Rabi-coupled bosons on the chain at filling 1

Each site of the infinite chain holds any number of bosons a and b, with n = n_a + n_b. A site has 2 neighbours.
H = −Σ_⟨ij⟩ K_ij + Σ u_i, with K_ij = a_i†a_j + b_i†b_j + h.c. and u = 2n_a(n_a − 1) + 2n_b(n_b − 1) − (2/3)(a†b + b†a).
Bound e, the lowest energy per site at mean density ⟨n⟩ = 1.

Bounds and percentage ranges are rounded outwards (lower ends down, upper ends up). Gaps and other percentages come from the printed numbers.

Anderson's bound writes H as a sum of overlapping cluster Hamiltonians h, each at least its lowest level. A chemical potential handles the density: replacing u by v = u + 1.3n shifts e by 1.3. Each h conserves N = Σ n, so small N can be diagonalized (levels at or near the minimum are rounded down, to certified floors). For the tail of large N, h is bounded by a sum of one-site floors, since ±K_ij ≤ n_i + n_j, and minimizing over the composition, with a†b + b†a ≤ n, gives u ≥ n² − (8/3)n.
A bond has h = −K₁₂ + ½(v₁ + v₂). On |b, b⟩, |a, b⟩, |a, a⟩, |b², 0⟩, |ab, 0⟩, |a², 0⟩ (symmetrized) it is [1.3, −(1/3)√2, 0, −2, 0, 0; −(1/3)√2, 1.3, −(1/3)√2, 0, −2, 0; 0, −(1/3)√2, 1.3, 0, 0, −2; −2, 0, 0, 3.3, −(1/3)√2, 0; 0, −2, 0, −(1/3)√2, 1.3, −(1/3)√2; 0, 0, −2, 0, −(1/3)√2, 3.3]. For N = 0…6 the lowest levels are 0, −0.683, −1.075, −1.05, −0.611, 0.33, 1.738. For whole n the floor is 0.5n² − (101/60)n ≥ 2n − 101/15 on each end, so h ≥ 2N − 202/15, which is at least 0.5333 from N = 7 on. So e ≥ −1.3 − 1.075 ≥ −2.375.

For the star of bonds around a site, let h be 0.6u + 0.84n at the centre, plus the mean of 0.4u + 0.83n − K over its 2 neighbours. For N = 0…8 the lowest levels are 0, −0.351, −0.543, −0.5832, −0.479, −0.223, 0.194, 0.779, 1.53. For whole n the floor is 0.6n² − 1.76n ≥ 0.7n − 2.52 on the centre and 0.2n² − (371/600)n ≥ 0.7n − 2.155 on each of 2 tips, so h ≥ 0.7N − 6.83, which is at least −0.53 from N = 9 on. The stars add up to H with u replaced by u + 1.67n, so e ≥ −1.67 − 0.5832 ≥ −2.254.

Trial states bound e from above. The best Gutzwiller product of one-site states that was found has probabilities P(0), P(1), … ≈ 0.280, 0.475, 0.212, 0.031, 0.002, <0.001, … with |⟨a⟩| = 0.67 and |⟨b⟩| = 0.67. From its unrounded amplitudes, on-site energy −0.2466 and hopping −1.8108 give e ≤ −2.057. Products of clusters of 2 sites, holding 1/2 of the bonds, give −2.088. Matrix-product states of bond dimension 2, 4 and 8 give −2.124, −2.147 and −2.151.

In the table, a cluster's bonds first have equal weights within a class, each with its share of its ends. Then each u, n and bond gets its own weight. The chemical potential is optimized for every entry. Sectors up to the listed N are certified one by one, on symmetric states, which hold the lowest level by Perron–Frobenius. Gaps from the reweighted bounds to −2.151 are relative to T = 1.85, the size of the hopping energy in the matrix-product state.
clusters | sites | N ≤ | states in the largest sector | e ≥ (equal) | e ≥ (reweighted) | gap | seconds
bonds | 2 | 18 | 670 | −2.375 | −2.375 | 12% | 0.3
stars | 3 | 11 | 2240 | −2.256 | −2.254 | 5.6% | 0.5
4 consecutive sites | 4 | 14 | 58200 | −2.219 | −2.210 | 3.2% | 7

Once averaged over the lattice's symmetries, a state has the same ⟨n⟩, ⟨u⟩ and ⟨K⟩ throughout each class, and reweighting exploits that. The optimum of the equally weighted 4 consecutive sites has these uncertified averages:
part | averages | its best share of the class's u or K
α: 2 sites of degree 1 | ⟨n⟩ = 1.00, ⟨u⟩ = −0.367 | 0.18
β: 2 sites of degree 2 | ⟨n⟩ = 1.00, ⟨u⟩ = −0.319 | 0.82
2 bonds α–β | ⟨K⟩ = 1.90 | 0.51
1 bond β–β | ⟨K⟩ = 1.84 | 0.49
After reweighting, ⟨u⟩ = −0.328 on sites and ⟨K⟩ = 1.88 on bonds. Leaving the weights of n, of u or of the bonds unoptimized gives −2.213, −2.216 or −2.217. With all weights free, also making equivalent sites agree on every P(n) up to n = 4 gives −2.209. At the reweighted optimum (−2.210) the 4-site cluster has N = 4, and P(n) ≈ 0.252, 0.514, 0.216, 0.018, <0.001, … on a site of degree 2, against 0.259, 0.504, 0.214, 0.022, 0.001, <0.001, … in the matrix-product state. Thus −2.209 ≤ e ≤ −2.151, and the Gutzwiller bound is too high by 5.0% to 8.3% of T.

With the hopping scaled by s, using reweighted stars:
s | e ≥ | Gutzwiller e ≤
1/4 | −0.902 | −0.815
1/2 | −1.324 | −1.190
3/4 | −1.782 | −1.612
5/4 | −2.733 | −2.515
3/2 | −3.218 | −2.983
2 | −4.196 | −3.934
As e is concave in s, the true hopping energy at s = 1 is at least (−4.196 + 2.151)/1 = −2.045 and at most (−2.151 + 0.902)/0.75 < −1.665.